⁸⁸Ru in the g9/2–d5/2 shell model with pairing and quadrupole forces, spin 2

⁸⁸Ru is modelled as four protons and four neutrons outside an inert ⁸⁰Zr core, in the finite basis of the orbits 0g9/2 and 1d5/2 at ε = 0 and 3 MeV. They interact only through isovector pairing of time-reversed states, with G = 0.15 MeV (so that a J = 0 pair in one orbit gains (j + ½)G), and the force −0.04 MeV·(r₁r₂/b²)² P₂(cos θ₁₂) between distinct nucleons, for oscillator orbitals of length b. Bound E, the lowest of the 10,998 levels with spin I = 2.

Bounds are rounded outwards (lower ones down, upper ones up). Gaps come from the printed numbers.

Diagonal elements of the interaction V, in MeV:
g9/2–g9/2, J = 0…9: −1.04, −0.26, −0.19, −0.10, −0.004, 0.08, 0.14, 0.14, 0.05, −0.16
g9/2–d5/2, J = 2…7: −0.23, −0.09, 0.09, 0.09, 0.22, −0.33 (T = 0) and −0.23, −0.07, 0.04, 0.20, −0.01, 0.08 (T = 1)
d5/2–d5/2, J = 0…5: −0.73, −0.18, −0.03, 0.11, 0.14, −0.10
Between J = 0 pairs in g9/2, d5/2, V ≈ [−1.04, −0.85; −0.85, −0.73].

Average over all determinants of protons (g9/2)⁴, neutrons (g9/2)⁴. Pair counts times means of the unrounded V, isospin 0 then 1, are 8.8·(−0.027) + 19.2·0.016 for g9/2–g9/2. With Σε = 0, this centroid, taken without regard to spin, is 0.07.

H is the sum over 28 pairs of V + (ε₁ + ε₂)/7, whose lowest eigenvalues, with their (J, T), are at least −1.487 (0, 1), −0.320 (1, 0), −0.248 (2, 1) and −0.171 (3, 0). So E ≥ 28·(−1.487) ≥ −41.64. By Yang's bound one pair state holds at most 8·26/(2·32) = 13/4 pairs, so filling the multiplets gives E ≥ (39/4)·(−1.487) + (39/4)·(−0.320) + (17/2)·(−0.248) ≥ −19.73.

Minimizing ⟨H⟩ over two-body density matrices that obey necessary conditions gives a lower bound. Coupled to good angular momentum, the matrix has 44 entries, with ⟨I²⟩ = 6 (which fixes the spin only on average). D, Q and G require ⟨O†O⟩ ≥ 0 for O = aa, a†a† and a†a, and T1 and T2 require ⟨O†O + OO†⟩ ≥ 0 for a†a†a† and a†a†a, in blocks labelled by the rank and isospin of O. Where a row's optimum clearly violates a block not yet imposed, one is named.
conditions | blocks, largest size | E ≥ | gap | violated eigenvalue | time
D | 16, 3 | −25.68 | 523% | G(1, 1): −1.0 | 10 ms
DQ | 32, 3 | −25.68 | 523% | G(1, 1): −1.0 | 40 ms
DG | 36, 4 | −6.86 | 68% | T2(9/2, 1/2): −0.089 | 60 ms
DQG | 52, 4 | −6.86 | 68% | T2(9/2, 1/2): −0.089 | 80 ms
+T1 | 76, 16 | −6.86 | 68% | T2(9/2, 1/2): −0.089 | 0.2 s
+T2 | 103, 50 | −5.52 | 35% | – | 0.9 s
From above, diagonalization (195,330 states, 29 s) gives −4.06. So −5.52 ≤ E ≤ −4.06 MeV, with the lower bound from the +T2 row, whose own certificate isn't printed. Gaps to that upper bound are shares of 4.13 MeV, the trial state's gain below the centroid.

In the trial state, the DQG certificate's squares make up its gap of 2.80 MeV (G 65%, D 35%). Of its 20 G blocks, these matter most. Listed, from unrounded values, are the lowest eigenvalue at the DQ optimum, the MeV lost if the block is dropped, its squares' value in the trial state, and the main transitions in its leading square.
block | eigenvalue | loss | value | transitions
(0, 1) | −0.47 | 1.4 | <0.001 | 58% g9/2→g9/2, 42% d5/2→d5/2
(3, 0) | −0.74 | 0.52 | 0.30 | 43% g9/2→g9/2, 36% d5/2→d5/2, 19% d5/2→g9/2
(7, 0) | −0.80 | 0.42 | 0.49 | 79% g9/2→g9/2, 18% d5/2→g9/2
(1, 1) | −1.01 | 0.33 | 0.20 | 51% g9/2→g9/2, 49% d5/2→d5/2
(5, 0) | −0.75 | 0.24 | 0.36 | 67% d5/2→g9/2, 13% d5/2→d5/2, 10% g9/2→d5/2
(9, 0) | −0.80 | 0.17 | 0.15 | 100% g9/2→g9/2
(1, 0) | −0.70 | 0.14 | 0.08 | 53% g9/2→g9/2, 47% d5/2→d5/2
(2, 0) | −0.74 | 0.10 | 0.13 | 79% d5/2→g9/2, 19% g9/2→d5/2

The orbits' occupations (uncertified), and the number of pairs in the fullest J = 0 isotriplet:
optimum | g9/2 | d5/2 | pairs
DQ | 6.61 | 1.39 | 16.22
DQG | 7.26 | 0.74 | 3.61
+T1 | 7.26 | 0.74 | 3.61
+T2 | 7.51 | 0.49 | 2.98
diagonalization | 7.67 | 0.33 | 2.26

With ⟨H⟩ ≤ −4.06 added, the last rung proves that the lowest state has, on average, 6.27 to 8.00 nucleons in g9/2 and 0.00 to 1.73 in d5/2.